Completing the square for a cosh-type well in three-dimensional hyperbolic space

(a) A particle in three-dimensional hyperbolic space of curvature −1 has H = −∇² + V with V = (1/2) cosh²r + 4 sech²r (ħ²/2m = 1), where r is the distance from a fixed point. E₀ is its lowest energy. Bound E₀ from below by factorizing H, and from above by a trial state.
(b) As in (a), with V = 4 cosh²r + 4 sech²r.

Bounds are rounded outwards (lower ones down, upper ones up). Gaps, and the percentages by which bounds miss, come from the rounded numbers as printed.

(a) The ground state has no node, so work among radial states. Here ∇²ψ = ψ″ + 2ψ′ coth r, with weight sinh²r. Put y = sech²r ∈ (0, 1], so that y′ = −2y tanh r, tanh²r = 1 − y and V = 1/(2y) + 4y.

For real W(r), integrating ‖ψ′ + Wψ‖² by parts gives H = A†A + U, with A = d/dr + W and U = V + div W − W², where div W = W′ + 2W coth r. As A†A ≥ 0, E₀ ≥ inf U, and a number lies under U if the difference can be written with no negative term.

With W = a tanh r, U = 1/(2y) + 2a − a² + (a² + a + 4)y, and inf U is largest near a = 1.51. For W = 2 tanh r,
  div W = 4 + 2y and W² = 4 − 4y
  U = 1/(2y) + 10y
  y(U − 22/5) = 1/2 − 22y/5 + 10y² = 10(y − 11/50)² + 2/125 ≥ 0
so E₀ ≥ 22/5 = 4.4.

With W = (a + by) tanh r, U = 1/(2y) + 2a − a² + (a² − 2ab + a + 4)y + (2ab − b² + 3b)y² + b²y³, and inf U is largest near a = 2.04 and b = −1.78. For W = (2 − 3y/2) tanh r,
  div W = 4 + 2y − 9y²/2 and W² = 4 − 10y + 33y²/4 − 9y³/4
  U = 1/(2y) + 16y − 51y²/4 + 9y³/4
  y(U − 41/8) = 1/2 − 41y/8 + 16y² − 51y³/4 + 9y⁴/4 = (y − 1/5)²[(1 − y)(48/5 − 9y/4) + 57/100] + (y − 3/10)² + 2/625 + 17y/1000 ≥ 0
so E₀ ≥ 41/8 > 5.12.

With W = (a + by + ky²) tanh r, U = 1/(2y) + 2a − a² + (a² − 2ab + a + 4)y + (2ab − 2ak − b² + 3b − 2k)y² + (2ak + b² − 2bk + 5k)y³ + (2bk − k²)y⁴ + k²y⁵, and inf U is largest near a = 2.77, b = −5.18 and k = 3.66. For W = (11/4 − 21y/4 + 4y²) tanh r,
  div W = 11/2 + 11y/4 − 95y²/4 + 20y³ and W² = 121/16 − 583y/16 + 1255y²/16 − 1465y³/16 + 58y⁴ − 16y⁵
  U = 1/(2y) − 33/16 + 691y/16 − 1635y²/16 + 1785y³/16 − 58y⁴ + 16y⁵
  y(U − 17/3) = 1/2 − 371y/48 + 691y²/16 − 1635y³/16 + 1785y⁴/16 − 58y⁵ + 16y⁶ = (y − 1/6)²[(y − 2/3)²[16(y − 47/48)² + 11177/1269] + (26047/1269)(y − 835/1464)²] + 3061/186624 + 29y/5184 ≥ 0
so E₀ ≥ 17/3 > 5.66.

Upper bound. The mean energy of any trial state is at least E₀. The state ψ = (sech r)^a has ⟨yⁿ⁺¹⟩/⟨yⁿ⟩ = 2(a + n − 1)/(2a + 2n + 1), and kinetic energy 3a²/(2a + 1). So ⟨H⟩ = 3a²/(2a + 1) + (2a − 1)/(4(a − 2)) + 8(a − 1)/(2a + 1), which has a minimum near a = 2.60, and a = 3 gives E₀ ≤ 27/7 + 5/4 + 16/7 = 207/28 < 7.40.

A more flexible state does better. Take ψ = (1 − 3y/4)φ with φ = sech³r, so that ψ′/φ = (15y/4 − 3) tanh r. Averaging over the normalized φ², ⟨yⁿ⁺¹⟩/⟨yⁿ⟩ = 2(n + 2)/(2n + 7), so ⟨1/y⟩ = 5/2, ⟨y⟩ = 4/7, ⟨y²⟩ = 8/21 and ⟨y³⟩ = 64/231. Then
  norm = ⟨1 − 3y/2 + 9y²/16⟩ = 1 − 6/7 + 3/14 = 5/14
  kinetic = ⟨9 − 63y/2 + 585y²/16 − 225y³/16⟩ = 9 − 18 + 195/14 − 300/77 = 159/154
  potential = ⟨1/(2y) − 3/4 + 137y/32 − 6y² + 9y³/4⟩ = 5/4 − 3/4 + 137/56 − 16/7 + 48/77 = 113/88
and E₀ ≤ (159/154 + 113/88)/(5/14) = 1427/220 < 6.49.

So 5.66 ≤ E₀ ≤ 6.49, a gap of 25% of the zero-point energy (3.35). Numerically (uncertified) E₀ ≈ 6.183. On the same scale the lower bounds 4.40, 5.12 and 5.66 miss it by 53%, 32% and 16%, and the upper bounds 7.40 and 6.49 by 36% and 9.2%. In the numerical state, and for the last W, ⟨A†A⟩ makes up 23% of E₀ − 17/3 and ⟨U − 17/3⟩ the other 77%.

(b) Put y = sech²r ∈ (0, 1], so that y′ = −2y tanh r, tanh²r = 1 − y and V = 4/y + 4y.

With W = a tanh r, U = 4/y + 2a − a² + (a² + a + 4)y, and inf U is largest near a = 2.71. For W = (19/7) tanh r,
  div W = 38/7 + 19y/7 and W² = 361/49 − 361y/49
  U = 4/y − 95/49 + 690y/49
  y(U − 13) = 4 − 732y/49 + 690y²/49 = (690/49)(y − 61/115)² + 214/5635 ≥ 0
so E₀ ≥ 13.

With W = (a + by) tanh r, U = 4/y + 2a − a² + (a² − 2ab + a + 4)y + (2ab − b² + 3b)y² + b²y³, and inf U is largest near a = 4.06 and b = −2.06. For W = (15/4 − 7y/4) tanh r,
  div W = 15/2 + 15y/4 − 21y²/4 and W² = 225/16 − 435y/16 + 259y²/16 − 49y³/16
  U = 4/y − 105/16 + 559y/16 − 343y²/16 + 49y³/16
  y(U − 111/8) = 4 − 327y/16 + 559y²/16 − 343y³/16 + 49y⁴/16 = (y − 1/2)²[(1 − y)(245/16 − 49y/16) + 31/64] + (13/256 − 3y/64) ≥ 0
so E₀ ≥ 111/8 > 13.87.

With W = (a + by + ky²) tanh r, U = 4/y + 2a − a² + (a² − 2ab + a + 4)y + (2ab − 2ak − b² + 3b − 2k)y² + (2ak + b² − 2bk + 5k)y³ + (2bk − k²)y⁴ + k²y⁵, and inf U is largest near a = 5.55, b = −6.23 and k = 3.01. For W = (11/2 − 49y/8 + 3y²) tanh r,
  div W = 11 + 11y/2 − 195y²/8 + 15y³ and W² = 121/4 − 781y/8 + 8825y²/64 − 6865y³/64 + 183y⁴/4 − 9y⁵
  U = 4/y − 77/4 + 857y/8 − 10385y²/64 + 7825y³/64 − 183y⁴/4 + 9y⁵
  y(U − 431/30) = 4 − 2017y/60 + 857y²/8 − 10385y³/64 + 7825y⁴/64 − 183y⁵/4 + 9y⁶ = (y − 3/8)²[(y − 3/4)²[9(y − 17/12)² + 1955/96] + (961/96)(y − 99/124)²] + (1/4)(y − 1/2)² + 9/16384 + 31y/30720 ≥ 0
so E₀ ≥ 431/30 > 14.36.

Upper bound. The state ψ = (sech r)^a has ⟨yⁿ⁺¹⟩/⟨yⁿ⟩ = 2(a + n − 1)/(2a + 2n + 1), and kinetic energy 3a²/(2a + 1). So ⟨H⟩ = 3a²/(2a + 1) + 2(2a − 1)/(a − 2) + 8(a − 1)/(2a + 1), which has a minimum near a = 3.83, and a = 4 gives E₀ ≤ 16/3 + 7 + 8/3 = 15.

A more flexible state does better. Take ψ = (1 − 3y/4)φ with φ = sech⁵r, so that ψ′/φ = (21y/4 − 5) tanh r. Averaging over the normalized φ², ⟨yⁿ⁺¹⟩/⟨yⁿ⟩ = 2(n + 4)/(2n + 11), so ⟨1/y⟩ = 3/2, ⟨y⟩ = 8/11, ⟨y²⟩ = 80/143 and ⟨y³⟩ = 64/143. Then
  norm = ⟨1 − 3y/2 + 9y²/16⟩ = 1 − 12/11 + 45/143 = 32/143
  kinetic = ⟨25 − 155y/2 + 1281y²/16 − 441y³/16⟩ = 25 − 620/11 + 6405/143 − 1764/143 = 12/11
  potential = ⟨4/y − 6 + 25y/4 − 6y² + 9y³/4⟩ = 6 − 6 + 50/11 − 480/143 + 144/143 = 314/143
and E₀ ≤ (12/11 + 314/143)/(32/143) = 235/16 < 14.69.

So 14.36 ≤ E₀ ≤ 14.69, a gap of 5.0% of the zero-point energy (6.58). Numerically (uncertified) E₀ ≈ 14.580. On the same scale the lower bounds 13.00, 13.87 and 14.36 miss it by 24%, 11% and 3.3%, and the upper bounds 15.00 and 14.69 by 6.4% and 1.7%. In the numerical state, and for the last W, ⟨A†A⟩ makes up 14% of E₀ − 431/30 and ⟨U − 431/30⟩ the other 86%.